An off-centre donor in a parabolic dot and a magnetic field

The confinement has ω_x = 2, ω_y = 2 and ω_z = 2, and B = 1 lies along z. In effective atomic units and without spin, H = ½(p + A)² + 2x² + 2y² + 2(z − 3)² − 1/r, with A = (−½y, ½x, 0). Enclose E, the lowest level with L_z = m = 0, in the 3D continuum.

Bounds, including intermediate ones, are rounded outwards (lower ones down, upper ones up). Gaps and percentages come from the printed numbers.

In this sector H = H₀ − 1/r with H₀ = ½p² + 2.125ρ² + 2z² − 12z + 18, where ρ² = x² + y². Its transverse frequency is 2.062. Its spectrum in the sector starts at E₀ = 2.062 + 0.5·2 ≈ 3.062.

Dropping the harmonic terms leaves the Coulomb level n = 1, so E ≥ −1/2. By the diamagnetic inequality, 0.24(p + A)² − 1/r ≥ −0.5/0.48. The rest of H is at least 2.1865, so E ≥ 1.1448. Giving 0.24p² to the attraction puts its level n = 1 at −0.5/0.48. Then H₀ − 0.24p² starts at 3.0616·√0.52 ≥ 2.2077. Together, E ≥ 1.1660. From above, the trial function e^(−λr) with nℓ = 1s has ⟨H⟩ = 0.5λ² − λ + 18 + 6.25/λ², and λ = 2.2 gives E ≤ 19.5114.

To prove E ≥ ε, show that H − ε has no negative eigenvalue. For a share t of the kinetic energy, write H − ε = [t(p² + λ²)/2 − 1/r] + W. The bracket is diagonal in the Sturmians, which are Coulomb functions with the common exponent λ and ⟨1/r⟩ = 1. Its entries are tλn − 1, with n = radial nodes + ℓ + 1, so only the first few are negative. If W ≥ 0, then W ≥ WP(PWP)⁻¹PW for any projector P (Aronszajn), and with P on a few Sturmians that leaves a finite matrix. For one function φ, with w = ⟨s, Wφ⟩ on each Sturmian s, the determinant changes sign, so that one negative eigenvalue is lifted, if ⟨φ, Wφ⟩ + Σw²/(tλn − 1) < 0. Sturmians left out of a table have w = 0.

Take t = 0.25, λ = 2.5 and ε = 1.86. Then H₀ − 0.125p² starts at 3.06155·√0.75 ≥ 2.6513. That is at least ε + tλ²/2 = 2.64125, so W ≥ 0. For the single Sturmian φ with nℓ = 1s,
  Wφ = [1.875/r + 13.015 + 2.125ρ² + 2z² − 12z]φ.
The table has each operator's element between s and φ at λ = 1. By scaling, w is their sum with the weights 13.015/2.5 = 5.206, 2.125/2.5³ = 0.136, 2/2.5³ = 0.128 and −12/2.5² = −1.92, plus 1.875 for s = φ.
s (nℓ) | overlap | ρ² | z² | z | w | tλn − 1 | w²/(tλn − 1)
1s | 1 | 2 | 1 | 0 | 7.481 | −0.375 | −149.2
2s | −√2/2 | −3√2 | −3√2/2 | 0 | −4.530 | 0.25 | 82.08
2p | 0 | 0 | 0 | √2 | −2.715 | 0.25 | 29.48
3s | 0 | 2√3 | √3 | 0 | 0.6928 | 0.875 | 0.5485
3p | 0 | 0 | 0 | −√2/2 | 1.358 | 0.875 | 2.108
3d | 0 | −√6 | √6 | 0 | −0.01960 | 0.875 | 4.4e-4
4s | 0 | −1 | −1/2 | 0 | −0.2000 | 1.5 | 0.027
4d | 0 | 1 | −1 | 0 | 0.008000 | 1.5 | 4.3e-5
The last column and ⟨φ, Wφ⟩ = 7.481 add up to −27 < 0. That lifts the bracket's only negative entry, so E ≥ 1.86.

Now P takes all Sturmians with n ≤ N. The upper bound is Rayleigh–Ritz's in the same shells, with its own λ, and both are checked in interval arithmetic.
N | functions | λ | t | lower | upper | gap/binding | seconds, given λ
1 | 1 | 2.5 | 0.25 | 1.8 | 20 | 54 | 0.02
2 | 3 | 2.7 | 0.15 | 2.2 | 14 | 35 | 0.01
3 | 6 | 2.6 | 0.114 | 2.49 | 8.9 | 19 | 0.01
5 | 15 | 2.6 | 0.08 | 2.66 | 5.1 | 7.3 | 0.02
7 | 28 | 3 | 0.0583 | 2.708 | 3.53 | 2.5 | 0.02
10 | 55 | 3 | 0.0558 | 2.723 | 2.87 | 0.44 | 0.03
14 | 105 | 4 | 0.03514 | 2.72616 | 2.7324 | 0.019 | 0.08
20 | 210 | 5 | 0.02388 | 2.7262769 | 2.726306 | 8.7e-5 | 0.3
28 | 406 | 6 | 0.01716 | 2.72628639 | 2.726286766 | 1.1e-6 | 1
36 | 666 | 8 | 0.0099 | 2.72628676161 | 2.72628676173 | 3.6e-10 | 2
With E₀ ≈ 3.061552812809, the binding energy obeys 0.33526605107 ≤ E₀ − E ≤ 0.33526605120, and relative gaps use its lower end. The earlier lower bounds fall short of the best upper one by 962% (free atom), 472% (diamagnetic inequality), 465% (shared kinetic energy) and 258% (one-function projection). For a host like ZnSe (mass 0.16, permittivity 9) the energy unit is 53.8 meV, so this level lies about 18.0 meV below E₀ at 74.3 T.

Keeping only the lowest angular momenta, at N = 20 and the same λ, with t searched afresh:
max ℓ | its weight in ψ at N = 36 (uncertified) | lower | upper
0 | 0.0549 | 1.6 | 20
1 | 0.1466 | 2.1 | 13
2 | 0.1938 | 2.34 | 8.3
3 | 0.1926 | 2.48 | 5.8
4 | 0.1582 | 2.58 | 4.5

The best Ritz function's moments (uncertified), with the first trial's in brackets, are ⟨1/r⟩ ≈ 0.337 (2.20), ⟨ρ²⟩ ≈ 0.483 (0.413), ⟨z²⟩ ≈ 9.08 (0.207) and ⟨z⟩ ≈ 2.97 (0).

Varying the offset, which leaves E₀ the same:
offset | binding at least | at most
0.3 | 1.71203 | 1.71218
1.8 | 0.57255 | 0.57260
3 | 0.33526 | 0.33527
3.9 | 0.25709 | 0.25711

The sector's lowest level of H + gz is concave in g, and its slope is the mean ⟨z⟩. So the chords between lower bounds at ±g and E ≤ 2.72628676173 enclose that mean.
g | lower at g | lower at −g | mean ≥ | ≤
4 | 12.55093358516 | −11.18906982800 | 2.4 | 3.5
0.4 | 3.89451027609 | 1.51727702267 | 2.92 | 3.03
0.04 | 2.84494587793 | 2.60721979318 | 2.966 | 2.977